A one-dimensional cluster ABC with contact forces

The real line holds one particle A of mass 2, one particle B of mass 1 and one particle C of mass 1. H = Σpᵢ²/2mᵢ + Σgᵢⱼδ(xᵢ − xⱼ) over three pairs (ħ = 1), where g(AB) = −3, g(AC) = 1 and g(BC) = −2. Is ABC stable, and where is the bottom E of its spectrum?

Decimal bounds, including those on the margin of stability, are rounded outwards (lower ones down, upper ones up). Percentages come from the printed bounds.

A pair of reduced mass μ has the cusp exp(−κ|x|), with κ = −μg: κ(AB) = 3 × 2/3 = 2, κ(AC) = −1 × 2/3 = −2/3 and κ(BC) = 2 × 1/2 = 1. So AB is bound at −½ × 2 × 3 = −3 and BC is bound at −½ × 1 × 2 = −1.

Hall–Post: the internal kinetic energy is the sum of the pairs' relative ones with weights (mᵢ + mⱼ)/4, and each weight divides that pair's energy. Dropping the AC repulsion leaves E ≥ −3/(3/4) − 1/(1/2) = −6.

Barta: E is at least the least Hψ/ψ of any positive ψ. The product ψ of the three cusps cancels every δ, and decays in each gap at the rate a = Σκ of the pairs spanning it. With vᵢ = −∂ᵢ ln ψ/mᵢ, the three orderings up to reflection have
ordering | a | v | Hψ/ψ = −Σ½mv² | probability
ABC | 4/3, 1/3 | −2/3, 1, 1/3 | −4/9 − 1/2 − 1/18 = −1 | 9/14
ACB | 4/3, 3 | −2/3, −5/3, 3 | −4/9 − 25/18 − 9/2 = −19/3 | 1/14
BAC | 3, 1/3 | −3, 4/3, 1/3 | −9/2 − 16/9 − 1/18 = −19/3 | 2/7
The least value, in ACB and BAC, proves E ≥ −19/3 ≥ −6.3334. The probabilities go as 1/Πa, and averaging gives E ≤ −61/21 ≤ −2.9047.

The v need not be a gradient. Squaring ∂ᵢ + mᵢvᵢ proves E ≥ −max Σ½mv² whenever the separation speeds of two neighbours, before and after their exchange, add up to at least −2g: 6 for AB, −2 for AC and 4 for BC. The optimum rounds to this, with v reversed and negated in mirror images.
ordering | v | Σ½mv²
ABC | −1.38, 1.28, 1.47 | 3.80405
ACB | −0.29, −1.62, 2.19 | 3.79435
BAC | −2.34, 1, 0.33 | 3.79225
In BAC, for instance, BA has 3.34 + 2.66 = 6 with ABC and AC has −0.67 − 1.33 = −2 with BCA. Hence E ≥ −3.80405.

For an upper bound, let the rate in a gap depend freely on the two groups that it separates: a = 2 for A–BC, 2.6 for B–AC and 0.77 for C–AB.
ordering | probability | v | Σ½mv² | contacts Σga
ABC | 0.4842 | −1, 1.23, 0.77 | 2.053 | −6 − 1.54 = −7.54
ACB | 0.1434 | −1, −0.6, 2.6 | 4.560 | 2 − 5.2 = −3.2
BAC | 0.3724 | −2.6, 0.915, 0.77 | 4.514 | −7.8 + 0.77 = −7.03
The unrounded entries give E ≤ −3.3988, and sums of 3, 8 and 24 such functions give −3.4543, −3.5033 and −3.5086 (0.70 s).

Against E ≤ −3.5086, relative gaps are 71% for Hall–Post, 81% for Barta and 8.2% for the unrounded v, whose bound is −3.7969 (8 ms). Dropping the AC repulsion lowers that to −4.316. Uncertified, the optimum's multipliers (and the trial state) give probability 0.351 (0.447) to ABC, 0.413 (0.395) to BAC and 0.236 (0.158) to ACB, while ⟨δ⟩ is 1.93 (1.96) for AB, 0.27 (0.51) for AC and 1.03 (0.83) for BC.

Thresholds are −3 for C + AB, −1 for A + BC and 0 for B + AC. So ABC is stable, by at least 0.5086 and at most 0.7969, against C + AB.